Anisotropic chiral Rabi model: lowest level of a sector

A doublet (σz = ±1, σ₊ = σ₋† = |↑⟩⟨↓|) couples to untruncated oscillators a and b. In units of a's quantum,
H = a†a + 1.25b†b + 0.6(aσ₊ + a†σ₋) + 0.8(b†σ₊ + bσ₋).
Enclose the lowest energy E among the states that H connects to |0,0,↓⟩ (no quanta in a, none in b).

Bounds are rounded outwards (lower ones down, upper ones up). Gaps, misses and percentage errors come from the printed numbers.

aσ₊ annihilates |0,0,↓⟩, and b†σ₊ and a†σ₋ alternately generate |0,0,↓⟩, |0,1,↑⟩, |1,1,↓⟩, |1,2,↑⟩, |2,2,↓⟩, …. In this chain d(n) = ⟨n|H|n⟩ and β(n) = ⟨n−1|H|n⟩², counting sites from 0.
|j,j,↓⟩: d(2j) = j + 1.25j = 2.25j, β(2j) = 0.36j.
|j,j+1,↑⟩: d(2j+1) = 2.25j + 1.25, β(2j+1) = 0.64(j+1).
Thus d = 0, 1.25, 2.25, 3.5, 4.5, 5.75, 6.75, 8, … and β = 0, 0.64, 0.36, 1.28, 0.72, 1.92, 1.08, 2.56, ….

For any weight q > 0, a link can lower the energy by at most qψ(n)² + (β/q)ψ(n−1)², by a completed square. So H ≥ diag R, with R(n) = d(n) − q(n) − β(n+1)/q(n+1) and q(0) = 0. The weights q(2j) = 1.25j and q(2j+1) = 1.25(j+1) give
R(2j) = 2.25j − 1.25j − 0.512 = j − 0.512,
R(2j+1) = 2.25j + 1.25 − 1.25(j+1) − 0.288 = j − 0.288.
So R = −0.512, −0.288, 0.488, 0.712, 1.488, … and E ≥ R(0) = −0.512.

Now keep sites 0 to 3 exact. For the tail, q(2j) = 1.6j and q(2j+1) = 1.6(j+1) give
R(2j) = 2.25j − 1.6j − 0.4 = 0.65j − 0.4,
R(2j+1) = 2.25j + 1.25 − 1.6(j+1) − 0.225 = 0.65j − 0.575.
Beyond site 3, R(n) ≥ R(5) = 0.725 ≥ x = −0.423, so there the pivots of H − x, eliminated inwards by p(n) = d(n) − x − β(n+1)/p(n+1), are at least q(n). From q(4) = 3.2, rounding down:
p(3): 3.923 − 0.72/3.2 → 3.698
p(2): 2.673 − 1.28/3.698 → 2.326
p(1): 1.673 − 0.36/2.326 → 1.518
p(0): 0.423 − 0.64/1.518 → 0.001
All are positive, so E ≥ −0.423. The state ψ = (20, −11, 3, −1) has Σψ² = 531 and Σdψ² = 151.25 + 20.25 + 3.5 = 175, and the links subtract 2(220√0.64 + 33√0.36 + 3√1.28) ≥ 398.38, so ⟨H⟩ ≤ (175 − 398.38)/531 ≤ −0.42.

The coupling lowers the level by S = d(0) − E ≈ 0.422. Each row is a separate certificate, whose pivots keep more digits than the worked ones.
last site kept | lower (pivots) | upper (chain cut there) | gap/S | time
1 | −0.438 | −0.390 | 0.11 | 3 ms
2 | −0.4227 | −0.4175 | 0.012 | 3 ms
3 | −0.42187 | −0.42158 | 6.9e-4 | 4 ms
4 | −0.421781 | −0.421763 | 4.3e-5 | 3 ms
5 | −0.42177661 | −0.42177609 | 1.2e-6 | 3 ms
6 | −0.421776451 | −0.421776429 | 5.2e-8 | 3 ms

The bound −0.512 misses by 21% of S, of which 71% is ⟨R⟩ − R(0) and 29% the dropped squares. Uncertified, ⟨a†a⟩ ≈ 0.0155, ⟨b†b⟩ ≈ 0.231 and ⟨σz⟩ ≈ −0.569.

Second-order perturbation theory about site 0 gives 0 − 0.64/1.25 ≈ −0.512, which is too low by 21% of S. Fourth order adds (0.64/1.25²)(0.64/1.25 − 0.36/2.25) ≈ 0.144, and the sum, −0.368, is too high by 13% of S.

With the couplings scaled by λ, new round weights, and the miss and S taken from each row's upper bound:
λ | bound from the least R | E | its miss/S
0.25 | −0.032000 | [−0.031459, −0.031458] | 1.7%
0.5 | −0.12800 | [−0.12024, −0.12023] | 6.5%
1.5 | −0.9000 | [−0.8296, −0.8295] | 8.5%
2 | −1.470 | [−1.314, −1.313] | 12%
3 | −2.880 | [−2.506, −2.505] | 15%